Conditions for an energy difference from 2-RDM bounds: 8 electrons in 8 orbitals of the molecule C=CC(C)F with its C2–C3 bond stretched to 2.70 Å

The molecule C₄H₇F (SMILES C=CC(C)F, with its heavy atoms numbered from the left), with its C2–C3 bond stretched from 1.50 to 2.70 Å. Bond lengths in Å: C1–C2 1.32; C3–F 1.39; C2–H8 1.08. We keep 8 electrons in 8 atom-centred combinations of RHF/6-31G* orbitals, and freeze the other 32. They are 1 = sp(C3→F), 2 = sp(F→C3), 3 = sp(C2→C3), 4 = sp(C3→C2), 5 = sp(C2→H8), 6 = s(H8), 7 = p(C1), 8 = p(C2).

H = Σ h_pq E_pq + ½ Σ (pq|rs)(E_pq E_rs − δ_qr E_ps), where E_pq = a_p†a_q + b_p†b_q, and a and b annihilate up and down electrons. Our bounds are for this finite model, defined by these rounded integrals, with h_pq = h_qp, (pq|rs) = (qp|rs) = (rs|pq) and all others zero. Repulsion integrals under 3 were replaced by their mean field. All energies are in millihartree.
h11 = −2359, h22 = −2880, h33 = −2778, h44 = −2340, h55 = −2968, h66 = −2272, h77 = −1951, h88 = −2699, h12 = −516, h13 = 4, h14 = −118, h15 = −2, h16 = 2, h17 = 1, h18 = −9, h23 = 9, h24 = −8, h25 = 1, h26 = −4, h28 = 5, h34 = −38, h35 = −97, h36 = 7, h38 = −3, h45 = −1, h46 = −10, h48 = 1, h56 = −427, h58 = −3, h68 = −1, h78 = −114
(11|11) = 740, (11|22) = 539, (11|33) = 229, (11|44) = 560, (11|55) = 184, (11|66) = 154, (11|77) = 139, (11|88) = 185, (22|22) = 1154, (22|33) = 195, (22|44) = 378, (22|55) = 161, (22|66) = 144, (22|77) = 121, (22|88) = 160, (33|33) = 615, (33|44) = 283, (33|55) = 562, (33|66) = 341, (33|77) = 302, (33|88) = 529, (44|44) = 615, (44|55) = 223, (44|66) = 176, (44|77) = 166, (44|88) = 225, (55|55) = 834, (55|66) = 508, (55|77) = 312, (55|88) = 616, (66|66) = 815, (66|77) = 231, (66|88) = 377, (77|77) = 607, (77|88) = 337, (88|88) = 613
(12|12) = 18, (14|14) = 46, (24|24) = 3, (34|34) = 8, (35|35) = 52, (36|36) = 9, (38|38) = 43, (56|56) = 13, (58|58) = 74, (68|68) = 4, (78|78) = 7
(11|12) = 36, (11|14) = 16, (11|18) = −3, (11|34) = −21, (11|35) = 12, (11|36) = 6, (11|45) = −3, (22|12) = 15, (22|13) = 3, (22|14) = 18, (22|23) = −7, (22|24) = −20, (22|34) = −18, (22|35) = 11, (22|36) = 3, (22|38) = 3, (22|46) = 3, (22|58) = 3, (33|13) = −3, (33|14) = 7, (33|34) = −5, (33|35) = 22, (33|36) = 23, (33|56) = −13, (33|78) = −13, (44|12) = 4, (44|14) = 18, (44|24) = 5, (44|34) = −9, (44|35) = 15, (44|36) = 9, (44|45) = −3, (55|14) = 7, (55|15) = −3, (55|34) = −16, (55|46) = −3, (55|56) = 6, (55|78) = −20, (66|14) = 7, (66|34) = −4, (66|35) = −8, (66|36) = −38, (66|45) = 3, (66|46) = −7, (66|56) = 18, (66|78) = −7, (77|34) = −3, (77|35) = −25, (77|36) = 9, (77|45) = 3, (77|46) = −3, (77|56) = −5, (77|78) = −11, (88|14) = 6, (88|34) = −10, (88|36) = 12, (88|56) = −9, (88|78) = −11
(12|14) = 5, (13|14) = −3, (14|24) = −3, (35|45) = −5, (35|78) = −5, (36|56) = −4, (37|38) = −4, (37|58) = −5, (38|57) = −5, (38|58) = 21, (38|68) = 3, (57|58) = −8, (58|68) = 3

Let Δ be the energy of the lowest triplet with 8 electrons less that of the lowest singlet with 8, which is a spin gap within these orbitals. The difference of two lower bounds only estimates Δ. A rigorous window takes each lower bound against the other state's upper bound, so its width is the sum of the two gaps. Which conditions narrow it? The variational 2-RDM (two-electron reduced density matrix) lower bound, or bootstrap, is a semidefinite program. Its unknowns are the one- and two-body moments (expectation values), and it minimizes ⟨H⟩ under conditions that the true state meets. The moments that it finds, the minimizer, need not be those of any state. They can be taken real, and averaged over spin rotations. For an open shell, averaging over rotations makes the program smaller but the bound weaker. We start with the sum rules ⟨N⟩ = 8, ⟨E_pq N⟩ = 8⟨E_pq⟩ and ⟨S²⟩ = 0 for the singlet, or ⟨N⟩ = 8, ⟨E_pq N⟩ = 8⟨E_pq⟩ and ⟨S²⟩ = 2 for the triplet, and with ⟨O†O⟩ ≥ 0 for every O that removes two electrons (the P condition), adds two (Q) or moves one (G). At each step we try further conditions, going on to larger ones, up to a limit, if none gains much. We shortlist them by their results, and from that list keep for both states the cheapest that narrows the window at least nine tenths as much as the best. Where a cost differs between the states we give the larger.

For orbital 1, say, α1 = a1†a1, β1 = b1†b1, α1′ = 1 − α1, n1 = E11, q1 = n1 − 1, S1 is its spin, and s1 projects on single occupation. Numbers are computed in floating point unless they are called proved. Proved bounds are rounded outwards. Unproved energies and gains can be off by 1 in their last digit, as we round them so that they add up. Working uses the printed numbers, an expectation value given without working uses the unrounded moments, and a 0 may be a small number rounded.

The upper bounds come from trial states. Their main configurations are given as the number of electrons in each orbital, with their weights rounded down.
With 8 electrons, the lowest singlet eigenvector is at −13991.192, with 11111111 15.1%, 02111111 14.1%, 11112011 7.0%, 02112011 6.6%, 11110211 3.9%, 02110211 3.6%.
With 8 electrons, the lowest triplet eigenvector is at −13895.169, with 11111111 19.2%, 02111111 18.0%, 11112011 8.7%, 02112011 8.2%, 11110211 5.1%, 02110211 4.7%.
They put Δ at 96.023.

Step 1. P, Q and G leave gaps of 8.498 and 25.790. So the difference of the two lower bounds has an error of −17.292, and the window on Δ has width 34.288.

We look at the singlet. We show a few of the moments, rounded, in units of 10⁻⁴. We mostly pick ones that differ a lot from the trial state's, or that a test below depends on.
moment | meaning | trial state | minimizer
S1·S4 | spin correlation of sp(C3→F) and sp(C3→C2) | 78 | 178
S2·S3 | spin correlation of sp(F→C3) and sp(C2→C3) | 58 | 149
S2·S4 | spin correlation of sp(F→C3) and sp(C3→C2) | −89 | −183
S3·S8 | spin correlation of sp(C2→C3) and p(C2) | 475 | 608
S7·S8 | spin correlation of p(C1) and p(C2) | −5114 | −5226
E85² | a pair from sp(C2→H8) to p(C2) | −84 | −181
E83E85 | electrons from sp(C2→C3) to p(C2) and from sp(C2→H8) to p(C2) | −41 | −164
Against the trial state, the minimizer changes the terms of H that move no electrons by −12.70. Among the others, it saves most on moving a pair from sp(C2→H8) to p(C2) (−0.72), then two electrons from sp(C2→C3) and sp(C2→H8) to p(C2) (−0.52), then an electron from sp(C2→C3) to sp(C2→H8) (−0.47).

To find the numbered tests, we scan thousands of simple inequalities at the minimizer, and pick a few that it breaks, favouring short ones with a large estimated gain. For contrast, we sometimes add one that it meets.

Erdahl's T2 condition is ⟨O†O + OO†⟩ ≥ 0 for any sum O of products of a creator followed by two annihilators. The three-body terms cancel.
(1) This tests the amplitude for moving two electrons from sp(C2→C3) and p(C1) to sp(C3→C2) and p(C2) with the T2 operators u = b8†a7a8, v = b3†a4a8 and w = b3†a3a7, writing (u,v) for ⟨u†v + vu†⟩.
(u,u) = ⟨α7α8β8′ + α7′α8′β8⟩ = ⟨½ s8 + ⅔ S7·S8⟩ = ½(7008) + ⅔(−5226) = 20
(v,v) = ⟨β3′α4α8 + β3α4′α8′⟩ = ⟨¼ − ¼ q3q4 − ¼ q3q8 + ¼ q4q8 + ⅓ S3·S4 + ⅓ S3·S8 + ⅓ S4·S8⟩ = 2500 − ¼(−2073) − ¼(−236) + ¼(254) + ⅓(−5787) + ⅓(608) + ⅓(−642) ≈ 1200
(w,w) = ⟨α3β3′α7 + α3′β3α7′⟩ = ⟨½ s3 + ⅔ S3·S7⟩ = ½(7806) + ⅔(−626) ≈ 3486
(u,v) = ⟨−a4†b8†b3a7⟩ = ⟨−⅙ E43E87 − ⅓ E83E47⟩ = −⅙(8224) − ⅓(−3690) ≈ −141
(u,w) = ⟨a3†b8†b3a8⟩ = ⟨−⅔ S3·S8⟩ = −⅔(608) ≈ −405
(v,w) = ⟨a4†a8†a7a3⟩ = ⟨⅙ E43E87 − ⅙ E83E47⟩ = ⅙(8224) − ⅙(−3690) ≈ 1986
For O = 8u − 4v + 3w, (O,O) = 64(20) + 16(1200) + 9(3486) − 64(−141) + 48(−405) − 24(1986) = −6226, which is impossible. The trial state gives 1692.

We look at the triplet. The unit is now 10⁻³.
moment | meaning | trial state | minimizer
S1·S2 | spin correlation of sp(C3→F) and sp(F→C3) | −361 | −374
S3·S4 | spin correlation of sp(C2→C3) and sp(C3→C2) | 229 | −209
S3·S7 | spin correlation of sp(C2→C3) and p(C1) | −111 | 27
S4·S7 | spin correlation of sp(C3→C2) and p(C1) | −4 | 88
E43 | an electron from sp(C2→C3) to sp(C3→C2) | 17 | 454
Against the trial state, the minimizer changes the terms of H that move no electrons by −6.17. Among the others, it saves most on moving an electron from sp(C2→C3) to sp(C3→C2) (−99.24).

(2) The spin of s(H8) can couple to sp(C2→H8) only while that holds one electron, and S5·S6 is −¾ in a singlet and ¼ in a triplet. So S5·S6 ≥ −¾ s5.
⟨¾ s5 + S5·S6⟩ = ¾(596) + (−444.6) = 2.4, so it holds. The trial state gives 6.9.

(3) An odd number of electrons in sp(C3→F), sp(F→C3) and p(C2) leaves a net spin. With Y = q1 + q2 + q8 and T = S1 + S2 − S8, Y + 2Tz is odd, so its square is at least 1, and averaging over rotations gives 3Y² + 4T² ≥ 3.
⟨Y²⟩ = ⟨3 − s1 − s2 − s8 + 2 q1q2 + 2 q1q8 + 2 q2q8⟩ = 3000 − 501 − 504 − 800 + 2(−495) + 2(6) + 2(−6) = 205
⟨T²⟩ = ⟨¾ s1 + ¾ s2 + ¾ s8 + 2 S1·S2 − 2 S1·S8 − 2 S2·S8⟩ = ¾(501) + ¾(504) + ¾(800) + 2(−374) − 2(7) − 2(4) ≈ 584
⟨3Y² + 4T² − 3⟩ = 3(205) + 4(584) − 3000 = −49, which is impossible. The trial state gives 39.

(4) This tests the spins and occupations of sp(C3→C2), p(C1) and p(C2) with the T2 operators u = E47a8 and v = E48a7.
(u,u) = ⟨½ − ½ q4q7 − ½ q4q8 + ½ q7q8 − 2 S4·S7⟩ = 500 − ½(−16) − ½(17) + ½(−196) − 2(88) = 225.5
(v,v) = ⟨½ − ½ q4q7 − ½ q4q8 + ½ q7q8 − 2 S4·S8⟩ = 500 − ½(−16) − ½(17) + ½(−196) − 2(62) = 277.5
(u,v) = ⟨−¼ + ¼ q4q7 + ¼ q4q8 − ¼ q7q8 + S4·S7 + S4·S8 − S7·S8⟩ = −250 + ¼(−16) + ¼(17) − ¼(−196) + 88 + 62 − (−410) ≈ 359
For O = u − v, (O,O) = 225.5 + 277.5 − 2(359) = −215, which is impossible. The trial state gives 10.

T1 is like T2, but for products of three annihilators. T2′ extends T2 by letting each of its two squares add its own single annihilators, on any of the same orbitals, to O. Braces limit O to some orbitals. Three sets in braces give the orbitals for each of O's three factors. We can ask that a few orbitals have a positive reduced density matrix, with only the electron numbers and spins that the other orbitals can complete. Its higher moments are new unknowns, shared with any other condition on those orbitals.
A condition's cost is its number of Lagrange multipliers: one for an equation or inequality, and r(r + 1)/2 for each spin block with r rows, which makes 6304 for P, Q and G. Its gain is the rise in the bound when we add it and solve again.
To search for good orbitals for a type of condition, we estimate the gains of many choices for one state, solve with up to three of the most promising, and list the best for that state. Other candidates may just take the orbitals of a numbered test. In all we solve with 14 conditions, and list 9.
condition | cost | singlet's gain | triplet's gain | error | width
T2 on {4}†{7}{8} | 4 | 0.112 | 3.374 | −14.030 | 30.802
T2′ on {1,2} | 81 | 0.000 | 0.000 | −17.292 | 34.288
density matrix of {1,2,8} | 105 | 0.000 | 0.663 | −16.629 | 33.625
(3) for every choice of orbitals | 168 | 0.000 | 0.865 | −16.427 | 33.423
T2 on {3,8}†{3,8}{4,7} | 172 | 0.600 | 3.170 | −14.722 | 30.518
T1 on {3,4,7,8} | 220 | 1.256 | 7.117 | −11.431 | 25.915
T2 on {4,7,8} | 423 | 0.358 | 3.383 | −14.267 | 30.547
T2 on {4,7,8}†{5,8}{3,6,7} | 837 | 0.477 | 5.784 | −11.985 | 28.027
T1 on {6,8}{3,5,7}{3,4,5,6,8} | 940 | 3.340 | 11.692 | −8.940 | 19.256
We keep T1 on {6,8}{3,5,7}{3,4,5,6,8}, and the gaps become 5.158 and 14.098.

Step 2. The triplet has the larger gap. The unit is now 10⁻⁴.
moment | meaning | trial state | minimizer
s7 | p(C1) singly occupied | 7038 | 7828
S1·S2 | spin correlation of sp(C3→F) and sp(F→C3) | −3614 | −3735
S3·S4 | spin correlation of sp(C2→C3) and sp(C3→C2) | 2294 | −2619
S3·S7 | spin correlation of sp(C2→C3) and p(C1) | −1113 | 61
E43 | an electron from sp(C2→C3) to sp(C3→C2) | 170 | 5049

The negative eigenvalues of the whole T1 matrix, over spin orbitals, add up to −2631 in those units, with most weight on products of the orbitals 478 (5%), 128 (5%), 127 (5%) and 448 (5%). Those of T2 add up to −7634, led by 7†44 (2%), 4†78 (2%), 3†48 (2%) and 8†34 (2%).

(5) X = −q7 − q8, or 2 less the electrons in p(C1) and p(C2), takes integer values, so X² ≥ X.
⟨X⟩ = ⟨−q7 − q8⟩ = −77 − (−258) = 181
⟨X²⟩ = ⟨2 − s7 − s8 + 2 q7q8⟩ = 20000 − 7828 − 7786 + 2(−2166) = 54
⟨½X(X − 1)⟩ = ½(54) − ½(181) = −63.5, which is impossible. The trial state gives 12.9.

(6) An odd number of electrons in p(C2) leaves a net spin. With Y = q8 and T = 2 S1 + 2 S2 − S8, Y + 2Tz is odd, so 3Y² + 4T² ≥ 3.
⟨Y²⟩ = ⟨1 − s8⟩ = 10000 − 7786 = 2214
⟨T²⟩ = ⟨3 s1 + 3 s2 + ¾ s8 + 8 S1·S2 − 4 S1·S8 − 4 S2·S8⟩ = 3(5005) + 3(5029) + ¾(7786) + 8(−3735) − 4(68) − 4(39) = 5633.5
⟨3Y² + 4T² − 3⟩ = 3(2214) + 4(5633.5) − 30000 = −824, which is impossible. The trial state gives 860.

Doublet or quartet limits O to that spin.
We solve with 24 conditions, and list 11. From a long list like this one we also drop some at random, but never the best of all for that state.
condition | cost | singlet's gain | triplet's gain | error | width
(5) for every choice of orbitals | 28 | 0.000 | 0.268 | −8.672 | 18.988
(6) for every choice of orbitals | 168 | 0.000 | 0.393 | −8.547 | 18.863
T1 on {1,2,4,8} | 220 | 0.375 | 1.668 | −7.647 | 17.213
T1 on {1}{2,3,8}{3,4,7,8} | 255 | 0.236 | 2.524 | −6.652 | 16.496
T2′ on {2,3,4,5,6}†{7,8}{7,8} | 610 | 0.521 | 1.145 | −8.316 | 17.590
T1 on {1,2,4,7,8} | 875 | 0.512 | 2.906 | −6.546 | 15.838
density matrix of {1,2,3,4} | 945 | 0.886 | 2.482 | −7.344 | 15.888
T1 on {2,8}{2,3,4,7}{1,2,4,7,8} | 1171 | 0.857 | 3.218 | −6.579 | 15.181
quartet T2 on {3,4,5,6,7,8}†{1,5,6,8}{3,5,6,8} | 1830 | 0.342 | 0.169 | −9.113 | 18.745
density matrices of {1,2,4,7} and {1,2,4,8} | 1890 | 0.951 | 2.895 | −6.996 | 15.410
T1 on {1,2,3,4,5,8} | 2695 | 0.888 | 3.154 | −6.674 | 15.214
We keep T1 on {2,8}{2,3,4,7}{1,2,4,7,8}, and the gaps become 4.301 and 10.880.

Step 3. The triplet has the larger gap.
moment | meaning | trial state | minimizer
S3·S4 | spin correlation of sp(C2→C3) and sp(C3→C2) | 2294 | −2578
S4·S8 | spin correlation of sp(C3→C2) and p(C2) | 145 | 593
S7·S8 | spin correlation of p(C1) and p(C2) | −5016 | −2819
E43 | an electron from sp(C2→C3) to sp(C3→C2) | 170 | 4979
E43E87 | electrons from sp(C2→C3) to sp(C3→C2) and from p(C1) to p(C2) | 64 | 5576

(7) This tests the amplitude for moving two electrons from sp(C2→C3) and p(C1) to sp(C3→C2) and p(C2) with the T2 operators u = E74a4 and v = E84a3.
(u,u) = ⟨½ − ½ s4 − ½ q4q7⟩ = 5000 − ½(8610) − ½(−199) = 794.5
(v,v) = ⟨½ + ½ q3q4 − ½ q3q8 − ½ q4q8 − 2 S4·S8⟩ = 5000 + ½(−1303) − ½(−208) − ½(199) − 2(593) = 3167
(u,v) = ⟨−½ E43E87 − ½ E83E47⟩ = −½(5576) − ½(−2246) = −1665
For O = 2u + v, (O,O) = 4(794.5) + 3167 + 4(−1665) = −315, which is impossible. The trial state gives 5330.

We solve with 15 conditions, and list 10.
condition | cost | singlet's gain | triplet's gain | error | width
T2 on {1,2,3,4,5,6}†{7,8}{7,8} | 321 | 0.246 | 0.669 | −6.156 | 14.266
T1 on {3,4,5,6,8} | 875 | 0.252 | 0.593 | −6.238 | 14.336
density matrix of {3,5,6,8} | 945 | 1.030 | 0.722 | −6.887 | 13.429
density matrix of {3,4,5,6} | 945 | 0.501 | 1.054 | −6.026 | 13.626
density matrix of {3,4,7,8} | 945 | 0.235 | 0.927 | −5.887 | 14.019
T1 on {3,5,8}{3,4,5,7}{4,6,7,8} | 1786 | 1.190 | 1.509 | −6.260 | 12.482
quartet T2 on {1,2,3,4,5,6,8}†{1,3,5,6,8}{2,3,5,6,8} | 5565 | 0.309 | 0.273 | −6.615 | 14.599
T1 on {2,3,4,5,6,7,8} | 6958 | 1.917 | 2.744 | −5.752 | 10.520
quartet T2 on {1,3,4,5,6,8}†{1,3,4,5,6,8}{2,3,4,5,6,8} | 8001 | 0.584 | 0.205 | −6.958 | 14.392
T2′ on {3,4,5,6,7,8}†{3,4,7,8}{3,4,5,7,8} | 14076 | 1.308 | 1.257 | −6.630 | 12.616
We keep T1 on {2,3,4,5,6,7,8}, and the gaps become 2.384 and 8.136.

In one more step we find no promising test that differs much from the earlier ones. We solve with 8 conditions, but the one that we would keep narrows the window by only 12%. We stop without it.

For comparison, P, Q and G would leave 1.850 and 7.026 with all of T1 at a cost of 15792, or 0.250 and 5.586 with all of T2′ at a cost of 164856.

For the member of the multiplet with Sz = S, which S₊ annihilates, instead of the average over rotations, P, Q and G alone would cost 18200 and leave an energy gap of 3.159 for the triplet.

For the conditions that we kept, the Lagrange multipliers write H as a constant plus terms with nonnegative expectation values (a sum-of-squares certificate, too long to print). Rounding them and the trial states, checking in exact arithmetic and rounding the result outwards proves −13993.577 ≤ E(singlet) ≤ −13991.191 and −13903.306 ≤ E(triplet) ≤ −13895.169.
So 87.885 ≤ Δ ≤ 98.408.